The equation of state of the extended Hubbard model on the cross-linked ladder

Spin-½ electrons move on an infinite one-dimensional lattice with sites A and B in each cell. Each cell's bonds, with the far end's cell offset in brackets, are of three types:
  α (legs): A–A(1), B–B(1), with t = 1, V = −0.5
  β (rungs): A–B, with t = 1, V = −0.5
  γ (diagonals): A–B(1), B–A(1), with t = −0.3, V = −0.15
Each site has five bonds.

  H = Σ_bonds [−t T_ij + V n_i n_j] + Σ_sites U d_i,

with T_ij = Σ_σ (c†_iσ c_jσ + h.c.), n_i = n_i↑ + n_i↓ and d_i = n_i↑ n_i↓. Here U = 6. Let e(n) be the ground-state energy per site at n electrons per site. What do bounds on it prove about the chemical potential, the charge gap at n = 1/2 and phase separation?

Bounds are rounded outwards (lower ones down, upper ones up), and the lines' intercepts down; a tiny safety margin can shift even round values. Percentages come from the printed numbers.

Lower bounds come from Anderson's argument. In a symmetry-averaged state equivalent terms have equal means, so one cell of H − μ Σ n_i has the same mean as any cluster operator h with the same total coefficient for each type of term. That mean is at least the lowest level of h over all particle numbers. All sites are equivalent. The coefficients are optimized on the sites A0 B0 A1 B1, and then on A0 B0 A1 B1 A2 B2 A3 B3, there with T_ij and S_i·S_j allowed on further pairs (S_i the spin at i), in 4 s a point. Sites are named by position, so B1 is site B of cell 1. Upper bounds are from matrix-product states of bond dimension up to 56. The gap between the two is given relative to the energy that the upper bound gains over uncorrelated sites, filled at random so as to minimize just the on-site terms.

At n = 1/2, with sites numbered from 1 as listed, the coefficients on four sites, at μ = −1.334, round to
  h = −2(T_13 + T_24)/2 − (T_12 + T_34)/2 + 0.6(T_14 + T_23)/2 + 12(d_1 + d_2 + d_3 + d_4)/4 − (n_1 n_3 + n_2 n_4)/2 − 0.5(n_1 n_2 + n_3 n_4)/2 − 0.3(n_1 n_4 + n_2 n_3)/2 + 2.668(n_1 + n_2 + n_3 + n_4)/4.
With 0, 1, 2, … electrons the lowest levels are about 0.00, −0.53, −1.022, −1.022, −1.014, 1.00, 3.02, 6.47, 10.14. The proved minimum gives e ≥ [−1.0225 − 1.334]/2 ≥ −1.179.

The table's other lower bounds, including all those on 8 sites, come from separate certificates that are not shown. Unless stated otherwise, what follows uses the better lower bound in each row. Each certificate holds at every density, as a line of slope μ below e(n).
n | lower bound, 4 sites | lower bound, 8 sites | upper bound | uncorrelated sites | gap | the better bound's line
1/4 | −0.601 | −0.591 | −0.560 | −0.056 | 6.2% | −0.012 − 2.318n
1/2 | −1.179 | −1.033 | −0.982 | −0.225 | 6.7% | −0.256 − 1.555n
3/4 | −1.512 | −1.380 | −1.284 | −0.506 | 12% | −0.563 − 1.09n
1 | −1.841 | −1.449 | −1.406 | −0.900 | 8.5% | −2.533 + 1.084n
7/6 | −1.391 | −1.084 | −1.008 | −0.225 | 9.7% | −3.884 + 2.4n
5/4 | −1.166 | −0.877 | −0.798 | 0.094 | 8.9% | −4.301 + 2.739n
3/2 | −0.491 | −0.168 | −0.086 | 0.975 | 7.7% | −5.729 + 3.707n
5/3 | 0.436 | 0.533 | 0.581 | 1.500 | 5.2% | −7.022 + 4.533n
7/4 | 0.899 | 0.924 | 0.985 | 1.744 | 8.0% | −7.921 + 5.054n
Exactly, e(0) = 0 and e(2) = 2.4.

Since e is convex, its slopes on either side of n lie between those of any chords to a lower and a higher density. The best chords give:
  n = 1/4: μ ≥ (−0.591 − 0)/0.25 ≥ −2.37 and μ ≤ (−0.982 + 0.591)/0.25 ≤ −1.56
  n = 1/2: μ ≥ (−1.033 + 0.560)/0.25 ≥ −1.90 and μ ≤ (−1.284 + 1.033)/0.25 ≤ −1.00
  n = 3/4: μ ≥ (−1.380 + 0.982)/0.25 ≥ −1.60 and μ ≤ (−1.406 + 1.380)/0.25 ≤ −0.10
  n = 1: μ ≥ (−1.449 + 1.284)/0.25 ≥ −0.66 and μ ≤ (−0.798 + 1.449)/0.25 ≤ 2.61
  n = 7/6: μ ≥ (−1.084 + 1.406)/(1/6) ≥ 1.93 and μ ≤ (−0.086 + 1.084)/(1/3) ≤ 3.00
  n = 5/4: μ ≥ (−0.877 + 1.406)/0.25 ≥ 2.11 and μ ≤ (−0.086 + 0.877)/0.25 ≤ 3.17
  n = 3/2: μ ≥ (−0.168 + 1.008)/(1/3) ≥ 2.52 and μ ≤ (0.581 + 0.168)/(1/6) ≤ 4.50
  n = 5/3: μ ≥ (0.533 + 0.086)/(1/6) ≥ 3.71 and μ ≤ (0.985 − 0.533)/(1/12) ≤ 5.43
  n = 7/4: μ ≥ (0.924 − 0.581)/(1/12) ≥ 4.11 and μ ≤ (2.4 − 0.924)/0.25 ≤ 5.91
The charge gap at n = 1/2, the jump of the slope, is at most −1.00 + 1.90 = 0.9. Chords cannot show that it is positive.

If two densities coexist, e is linear between them. That rules out these pairs, and any that enclose them:
  0 and 1/2: mixed with weights 1/2 and 1/2, they have energy at least −0.517, but e(1/4) ≤ −0.560;
  1/2 and 1: mixed with weights 1/2 and 1/2, they have energy at least −1.241, but e(3/4) ≤ −1.284;
  3/4 and 7/6: mixed with weights 2/5 and 3/5, they have energy at least −1.203, but e(1) ≤ −1.406;
  5/4 and 5/3: mixed with weights 2/5 and 3/5, they have energy at least −0.031, but e(3/2) ≤ −0.086;
  5/3 and 2: mixed with weights 3/4 and 1/4, they have energy at least 0.999, but e(7/4) ≤ 0.985.

At a given μ the density minimizes e − μn. A line a + sn and a trial value Φ of e − μn then require a + (s − μ)n ≤ Φ.
  At μ = −1 the state with n = 3/4 reaches −0.534, so n ≥ (−0.534 + 0.256)/(−1.555 + 1) ≥ 0.50 and n ≤ (−0.534 + 2.533)/(1.084 + 1) ≤ 0.96.
  At μ = 0.5 the state with n = 1 reaches −1.906, so n ≥ (−1.906 + 0.563)/(−1.09 − 0.5) ≥ 0.84 and n ≤ (−1.906 + 3.884)/(2.4 − 0.5) ≤ 1.05.
  At μ = 2 the state with n = 1 reaches −3.406, so n ≥ (−3.406 + 2.533)/(1.084 − 2) ≥ 0.95 and n ≤ (−3.406 + 3.884)/(2.4 − 2) ≤ 1.20.
  At μ = 3.5 the state with n = 3/2 reaches −5.336, so n ≥ (−5.336 + 4.301)/(2.739 − 3.5) ≥ 1.36 and n ≤ (−5.336 + 7.022)/(4.533 − 3.5) ≤ 1.64.